Is there a gap in a chain of 3 species with biased exchange?

Each site of an infinite chain has the states |0⟩, |1⟩, |2⟩, and H = Σhᵢ, where hᵢ acts on 2 consecutive sites as 3P₁ + P₂ + 3P₃ + (1/4)P₄, with orthogonal projectors on
P₁: 2|01⟩ − 3|10⟩
P₂: |02⟩ − 2|20⟩
P₃: 2|12⟩ − 3|21⟩
P₄: the span of |11⟩, |22⟩
Bound Δ, the infimum of the positive spectrum over all finite defects and domain walls between zero-energy states.

All bounds are rounded outwards (lower ones down, upper ones up). The percentage width comes from the printed bounds, as does the percentage after “at least”, which is rounded down.

The moves conserve the counts N(1) and N(2). Up to period 3, the repeating pattern on which no term acts is 0.

Upper bounds. H maps a finite defect in such patterns only to other shapes and positions of it, and any positive level among these is at least Δ (z is the Bloch phase per step, tried at ±1). A search of hundreds of defects for low levels gave these examples:
- …000 1 000… only hops, in steps of 1. On it 13H = 39 − 18z − 18z⁻¹. At z = 1 this is 3/13.
- …000 2 000… only hops, in steps of 1. On it 5H = 5 − 2z − 2z⁻¹. At z = 1 this is 1/5.

On 3 sites, h₁+h₂ splits the strings on which it acts into connected classes:
001 010 100: [[12,−18,0], [−18,39,−18], [0,−18,27]]/13, eigenvalues 0, 21/13, 57/13
002 020 200: [[1,−2,0], [−2,5,−2], [0,−2,4]]/5, eigenvalues 0, 3/5, 7/5
011 101 110 (and 2 more with this spectrum): [[61,−72,0], [−72,156,−72], [0,−72,121]]/52, characteristic polynomial 2704x³ − 17576x² + 25405x − 3999, eigenvalues 0.179, 1.85, 4.47
012 021 102 120 201 210: [[120,−90,−90,0,0,0], [−90,148,0,0,−26,0], [−90,0,148,−26,0,0], [0,0,−26,112,0,−90], [0,−26,0,0,112,−90], [0,0,0,−90,−90,270]]/65, characteristic polynomial x(169x² − 676x + 636)(169x³ − 1690x² + 4692x − 2520), eigenvalues 0, 0.702, (26 − 2√10)/13, (26 + 2√10)/13, 4.03, …
022 202 220: [[9,−8,0], [−8,20,−8], [0,−8,21]]/20, characteristic polynomial 400x³ − 1000x² + 661x − 93, eigenvalues 0.192, 0.804, 1.50
111 (and 1 more with this spectrum): 1/2

A short certificate, checked exactly, is M = 0.6{h₁,h₂} + 0.4{h₂,h₃} + {h₁,h₃} + ΣᵢΣ_P aᵢ(P) g(P) Pᵢ ≥ 0, where h = Σg(P) P:
projector | g | a₁, a₂, a₃ | g − Σa
P₁ | 3 | 0.95, 1.4, 0.46 | 0.19
P₂ | 1 | 0.25, 0.4, 0.16 | 0.19
P₃ | 3 | 0.8, 1.4, 0.61 | 0.19
P₄ | 1/4 | −0.4, 0.4, 0.06 | 0.19
The anticommutators have total weight 1 at each distance up to 2, as in H², and farther terms commute and have products ≥ 0. So the translates of M add up to at most H² − 0.19H, and Δ ≥ 0.19.

Lower bounds. Let εₘ be the least nonzero level of m consecutive terms with open ends. Terms more than 1 apart commute, so their products are ≥ 0, and ‖h‖ ≤ 3. Squaring the block and adding its translates, as Knabe did, then gives Δ ≥ (mεₘ − 3)/(m − 1), which no length below makes positive. More flexibly, a semidefinite program makes Σᵢⱼhᵢhⱼ/(m − |i − j|) − γΣhᵢ/m + Y⊗1 − 1⊗Y ≥ 0 on the block, where Y acts on the excited states of m − 1 terms, within each class of strings that they connect. Over all translates Y cancels and only distant products are missing, so H² ≥ γH and Δ ≥ γ.
m | largest matrix | εₘ ≥ | in the class of | unknowns in Y | γ | seconds
2 | 6 | 0.1789 | 011 | 5 | 0.0578 | 0.03
3 | 12 | 0.1357 | 0112 | 47 | 0.199999 | 0.05
4 | 30 | 0.1171 | 00112 | – | not run | 0.01
5 | 90 | 0.1085 | 000112 | – | not run | 0.03
6 | 210 | 0.1042 | 0000112 | – | not run | 0.2

What mattered at m = 3. Each version of that inequality is limited by a worst block state (uncertified), whose products at distance 0, 1, … add up to about the best γ, in units of its energy. With Y = 0 it has 13, 33, 54% of its energy on successive terms, whereas Y forces equal shares.
version | % of its energy in the leading parts of h | products by distance | γ
Y = 0 | P₄: 78, P₁: 22 | 0.867, −0.902, 0.002 | none
no products beyond distance 1 | P₄: 41, P₂: 39, P₁: 16, P₃: 4 | 1.096, −0.922 | 0.173
full | P₂: 100 | 1.000, −0.800, ≈0 | 0.199999

So 0.199999 ≤ Δ ≤ 1/5, a width of under 0.001% of the upper bound. The level ε₆ ≤ 0.1043, with <1, 2, 6, 19, 58, 15% of its energy on successive terms, lies at least 47% below Δ: the ends put it inside the bulk gap.